Particular solutions in a convex quadrilateral

The vertices are A(0, 0), B(4, 1), C(2, 2) and D(0, 1), anticlockwise. Enclose the lowest eigenvalues of the continuum −∇² with hard walls.

Bounds are rounded outwards (lower ones down, upper ones up), and the relative error ε is rounded up.

In polar coordinates about a corner, with θ = 0 on the next side and continuous across the polygon, write [ν] = J_ν(2.69r) sin νθ. If ν is a multiple of 180°/angle, this vanishes on both adjacent sides. The sum u of the terms below solves −∇²u = 2.69²u exactly, and is fitted to be small on the walls. Every fit starts from an accurate finite-element estimate of the level.

corner | angle | terms | r, θ at (1.8, 1.2) | value there
A | 75.96° | 0.17[2.370] + 0.36[4.739] | 2.163, 19.7° | 0.126
B | 40.60° | 0.06[4.433] | 2.209, 21.4° | 0.023
C | 126.87° | 1.6[1.419] + 0.41[2.838] + 0.46[4.256] + 0.16[5.675] | 0.8246, 49.4° | 0.839
D | 116.57° | 0.37[1.544] − 0.03[3.088] + 0.08[4.633] − 0.05[6.177] | 1.811, 96.3° | 0.017

side | u at its midpoint, corner by corner | proved bound on its size along the side
AB | 0.103 − 0.098 = 0.005 | 0.026
BC | −0.0382 + 0.0299 = −0.0083 | 0.013
CD | 0.0053 − 0.0012 = 0.0041 | 0.012
DA | −0.0051 + 0.0115 = 0.0064 | 0.012

On the disc of radius 0.6 about (1.8, 1.2), the angular mean of u is 1.005 J₀(2.69r), whose square integrates to 1.005²π×0.6²(J₀² + J₁²), with J₀ = 0.447 and J₁ = 0.571 at the rim. So ‖u‖ ≥ 0.775. Then ε = (wall maximum)√area/‖u‖ ≤ 0.026√4/0.775 ≤ 0.068, and Moler–Payne puts a level between 2.69²/(1 ± ε), in [6.77, 7.77]. It is λ₁, since finite elements prove λ₂ ≥ 11.1. Longer sums, with the wavenumber refitted, give:

terms | relative error ε | lower | upper | time
16 | 0.018 | 7.11 | 7.39 | 0.1 s
24 | 0.0017 | 7.237 | 7.263 | 0.1 s
32 | 0.00029 | 7.2481 | 7.2524 | 0.2 s
40 | 0.00012 | 7.2494 | 7.2512 | 0.3 s
48 | 6.0×10⁻⁶ | 7.250247 | 7.250335 | 0.4 s

With one corner left out and all 32 terms placed at the others, ε is 0.022 without C (ν = 1.419), 0.0063 without D (ν = 1.544), 0.00037 without B (ν = 4.433) and 0.00021 without A (ν = 2.370).

Higher levels are enclosed in the same way, and numbered by finite-element bounds on their neighbours.

level | the one before ≤ | the next ≥ | ε, 48 terms | enclosure
2 | 7.26 | 16.1 | 6.4×10⁻⁶ | 11.19849 to 11.19864
3 | 11.2 | 21.5 | 6.7×10⁻⁶ | 16.29959 to 16.29982
4 | 16.3 | 24.7 | 6.4×10⁻⁵ | 21.9018 to 21.9047